Making a bootstrap see the offset charge of a loop of three Josephson junctions

Superconducting islands 1 and 2 and the ground, 0, are joined by the junctions 1–0 (area 0.75), 1–2 (area 0.75, flux phase π) and 2–0. A junction of the default area, 1, has capacitance C and Josephson energy 3, in units of e²/2C. H = 4(n − g)ᵀc⁻¹(n − g) + V, where c is the capacitance matrix in units of C, nⱼ = −i ∂/∂φⱼ counts Cooper pairs, with no cut-off, the offset charges are g = (0.2, 0.75), and
  V = −2.25 cos φ₁ − 3 cos φ₂ + 2.25 cos(φ₁ − φ₂).
Bound the ground energy E₀.

Bounds, including those on the charging energy, ε and the shift, are rounded outwards (lower ones down, upper ones up). Gaps and percentages come from the printed numbers.

Here c = [1.5, −0.75; −0.75, 1.75], so the charging energy at g = 0 is (112n₁² + 96n₁n₂ + 96n₂²)/33. With the offsets it is (2800n₁² + 2400n₁n₂ + 2400n₂² − 2920n₁ − 4080n₂ + 1822)/825. With uⱼ = exp(iφⱼ), n − g has the same commutators as n, so squares alone can't prove more than the ground energy at g = 0. But charges are integers, which makes each of these products P nonnegative:
  n₁(n₁ − 1), n₂(n₂ − 1), (n₁ + n₂)(n₁ + n₂ − 1), (n₁ − n₂)(n₁ − n₂ + 1)

Subtracting
  0.5n₁(n₁ − 1)
leaves the charging energy (4775n₁² + 4800n₁n₂ + 4800n₂² − 5015n₁ − 8160n₂ + 3644)/1650, which is at least 0.0696 for all real n. Its offset can only raise the energy, so E₀ ≥ 0.0696 + min ε, where ε is the local energy of any exp F under (191n₁² + 192n₁n₂ + 192n₂²)/66 + V. Take
  F = 0.4 cos φ₁ + 0.6 cos φ₂ − 0.4 cos(φ₁ − φ₂)
  ∂₁F = −0.4 sin φ₁ + 0.4 sin(φ₁ − φ₂)
  ∂₂F = −0.6 sin φ₂ − 0.4 sin(φ₁ − φ₂)
  ε = (−3256 − 2453 cos φ₁ − 3380 cos φ₂ + 764 cos 2φ₁ + 1152 cos(φ₁ + φ₂) + 2453 cos(φ₁ − φ₂) + 1728 cos 2φ₂ − 760 cos(2φ₁ − φ₂) − 1152 cos(φ₁ − 2φ₂) + 764 cos(2φ₁ − 2φ₂))/3300
A sum of squares proves ε ≥ −1.92, so E₀ ≥ −1.8504. On the charge states (0, 0), (0, 1), (0, 2), (1, 0), (1, 1),
  H = [1822/825, −1.5, 0, −1.125, 0; −1.5, 142/825, −1.5, 1.125, −1.125; 0, −1.5, 3262/825, 0, 1.125; −1.125, 1.125, 0, 1702/825, −1.5; 0, −1.125, 1.125, −1.5, 2422/825],
and the vector (0.4, 1, 0.26, −0.14, 0.15) gives E₀ ≤ −1.14.

Level L imposes ⟨O†O⟩ ≥ 0 on products of up to L of V's exponentials, or up to L − 1 and one charge, and ⟨O†PO⟩ ≥ 0 on products of up to L − 1. The duals are checked exactly. The gap is the distance to the best upper bound, relative to the shift E₀(g) − E₀(0) ≈ 0.124.

L | free moments | lower bound without P | with P | gap | seconds
1 | 20 | −1.98 | −1.96 | 4.5 | 0.03
2 | 98 | −1.5482 | −1.4377 | 0.27 | 0.4
3 | 248 | −1.5302 | −1.4066 | 0.017 | 8

A trial state with all |nⱼ| ≤ 15 gives E₀ ≤ −1.4045. At g = 0, the last bound without P and a similar trial state put E₀(0) in [−1.5302, −1.5287], so the shift lies in [0.1221, 0.1257]. At level 2 the heaviest term with P is about 0.73 O†PO, with P = n₁(n₁ − 1) and O ≈ 1 − 0.1u₁ + 0.1u₂ + 0.1u₂⁻¹ − 0.2u₁⁻¹ + 0.1u₁u₂⁻¹ + 0.2u₁⁻¹u₂, rounded to tenths and without any smaller terms.

kept at level 2 (selected cases) | lower bound | part of the full gain
no P | −1.5482 | 0%
only ⟨P⟩ ≥ 0 | −1.5165 | 28.7%
only single islands' P | −1.4377 | 100%
only P = n₁(n₁ − 1) | −1.4608 | 79.1%
only P = n₂(n₂ − 1) | −1.4862 | 56.1%
only P = (n₁ + n₂)(n₁ + n₂ − 1) | −1.5479 | 0.3%
everything | −1.4377 | 100%

The last optimum without P has ⟨n⟩ = g, and its least ⟨P⟩ is ⟨n₁(n₁ − 1)⟩ = −0.088, which no integer charge allows.

As the first offset varies, with the products P shifted to follow it:

g₁ | E₀, from level 2 and a trial state
0 | [−1.476, −1.444]
0.4 | [−1.213, −1.168]
0.6 | [−1.057, −0.957]
0.8 | [−1.320, −1.289]